Quantum Max Cut on a graph with 9 vertices and 18 edges

On 9 qubits, hᵢⱼ = (1 − SWAPᵢⱼ)/2 projects on a singlet. Bound the top eigenvalue λ of Σ hᵢⱼ over the 18 edges 1–2, 1–3, 1–9, 2–3, 2–4, 2–9, 3–4, 3–6, 4–5, 4–9, 5–6, 5–7, 5–8, 6–7, 6–9, 7–8, 7–9, 8–9.

Bounds are rounded outwards (lower ones down, upper ones up). Percentages come from the printed bounds, and the share of λ that the matching achieves is rounded down.

Any state's score bounds λ from below. A maximum cut, {1,2,4,6,7,8} | {3,5,9}, misses 1–2, 2–4, 6–7, 7–8, and scores 14/2 as a product state. Singlets on the matching 1–9, 2–4, 5–8, 6–7 leave 1/4 on the other edges, and score 4 + 14/4 = 7.5.

From above, a star of d edges has Σh ≤ (d+1)/2, so the positive parts of 2⟨h⟩ − 1 form a fractional matching. Its dual, yᵢ + yⱼ ≥ 1 with y = 1/2 on every vertex, gives λ ≤ (18 + 4.5)/2 = 11.25.

Squares of Hermitian operators are nonnegative, and expand by h² = h and {hᵢⱼ, hᵢₖ} = (hᵢⱼ + hᵢₖ − hⱼₖ)/2. Images are under (1 8)(2 7)(3 5)(4 6).
  (2 − (h₁₂ + h₁₃ + h₁₉))² = 4 − 2(h₁₂ + h₁₃ + h₁₉) − 0.5(h₂₃ + h₂₉ + h₃₉), weight 3, 2 images
  (5 − 3h₁₃ − 2(h₂₃ + h₃₄ + h₃₆))² = 25 − 12h₁₃ − 9(h₂₃ + h₃₄ + h₃₆) − 3(h₁₂ + h₁₄ + h₁₆) − 2(h₂₄ + h₂₆ + h₄₆), weight 8, 2 images
  (5 − 3h₂₄ − 2(h₃₄ + h₄₅ + h₄₉))² = 25 − 12h₂₄ − 9(h₃₄ + h₄₅ + h₄₉) − 3(h₂₃ + h₂₅ + h₂₉) − 2(h₃₅ + h₃₉ + h₅₉), weight 10, 2 images
  (9 − 4(h₁₉ + h₈₉) − 2(h₂₉ + h₄₉ + h₆₉ + h₇₉))² ≤ 81 − 32(h₁₉ + h₈₉) − 18(h₂₉ + h₄₉ + h₆₉ + h₇₉) − 4(h₁₂ + h₇₈) − 2(h₂₄ + h₆₇) (non-edges dropped), weight 3
  (3 − 2(h₁₂ + h₁₃ + h₂₃))² = 9 − 6(h₁₂ + h₁₃ + h₂₃), weight 10, 2 images
  (3 − 2(h₁₂ + h₁₉ + h₂₉))² = 9 − 6(h₁₂ + h₁₉ + h₂₉), weight 10, 2 images
  (3 − 2(h₂₄ + h₂₉ + h₄₉))² = 9 − 6(h₂₄ + h₂₉ + h₄₉), weight 3, 2 images
The weighted sum is ≥ 0, with constant 2×3×4 + 2×8×25 + 2×10×25 + 3×81 + 2×10×9 + 2×10×9 + 2×3×9 = 1581. Dropping non-edges, each coefficient of −h should reach 162:
  1–2, 7–8: 3×2 + 8×3 + 3×4 + 2×10×6 = 162
  1–3, 5–8: 3×2 + 8×12 + 10×6 = 162
  1–9, 8–9: 3×2 + 3×32 + 10×6 = 162
  2–3, 5–7: 3×0.5 + 8×9 + 10×3 + 10×6 = 163.5
  2–4, 6–7: 8×2 + 10×12 + 3×2 + 3×6 = 160, short by 2 each
  2–9, 7–9: 3×0.5 + 10×3 + 3×18 + 10×6 + 3×6 = 163.5
  3–4, 5–6: 8×9 + 10×9 = 162
  3–6, 4–5: 8×9 + 10×9 = 162
  4–9, 6–9: 10×9 + 3×18 + 3×6 = 162
Since h ≤ 1, λ ≤ (1581 + 4)/162 < 9.7840.

Diagonalization certifies 8.94677 ≤ λ ≤ 8.94678. Measured from the lower end, the stars are 26% off and these squares 9.4%. At level k of a hierarchy, a semidefinite program finds the best sum of squares of degree-k polynomials in Paulis or swaps:
  Pauli level 1 (20 moments): λ ≤ 12.6990, 42% off
  swap level 1 (218 moments): λ ≤ 9.1959, 2.8% off
  Pauli level 2 (218 moments, 0.1 s): λ ≤ 9.1152, 1.9% off
  swap level 1 plus products of two edges (843 moments, 2 s): λ ≤ 8.94678, <0.001% off

Uncertified ⟨h⟩ at swap level 1 (in brackets, the top eigenstate), for one edge of each symmetry class: 0.55 (0.63) on 1–2, 0.64 (0.65) on 1–3, 0.60 (0.60) on 1–9, 0.25 (0.08) on 2–3, 0.56 (0.53) on 2–4, 0.26 (0.13) on 2–9, 0.56 (0.60) on 3–4, 0.67 (0.65) on 3–6, 0.52 (0.60) on 4–9. The relaxation puts 12.203 on the 36 pairs within {1…9}, where a total spin ≥ 1/2 allows (9 − 1)(9 + 3)/8 = 12. That constraint alone gives 9.1720, closing 10% of the gap.

Total spin 9/2 scores 0. For each lower total spin S, the top eigenvalue, and its bound from swap level 1 with ⟨hS²⟩ = S(S+1)⟨h⟩ imposed:
  S = 7/2, irrep [8,1], dimension 9 − 1 = 8: x/2 ≈ 3.838, where x⁴ − 21x³ + 160x² − 524x + 621 = 0; bound 3.839
  S = 5/2, irrep [7,2], dimension 36 − 9 = 27: 6.532; bound 6.582
  S = 3/2, irrep [6,3], dimension 84 − 36 = 48: 8.452; bound 8.490
  S = 1/2, irrep [5,4], dimension 126 − 84 = 42: 8.947; bound 9.131
Only S = 1/2 has a bound reaching λ.

By the printed squares alone, the matching achieves 7.5/9.7840 ≥ 76.6% of λ.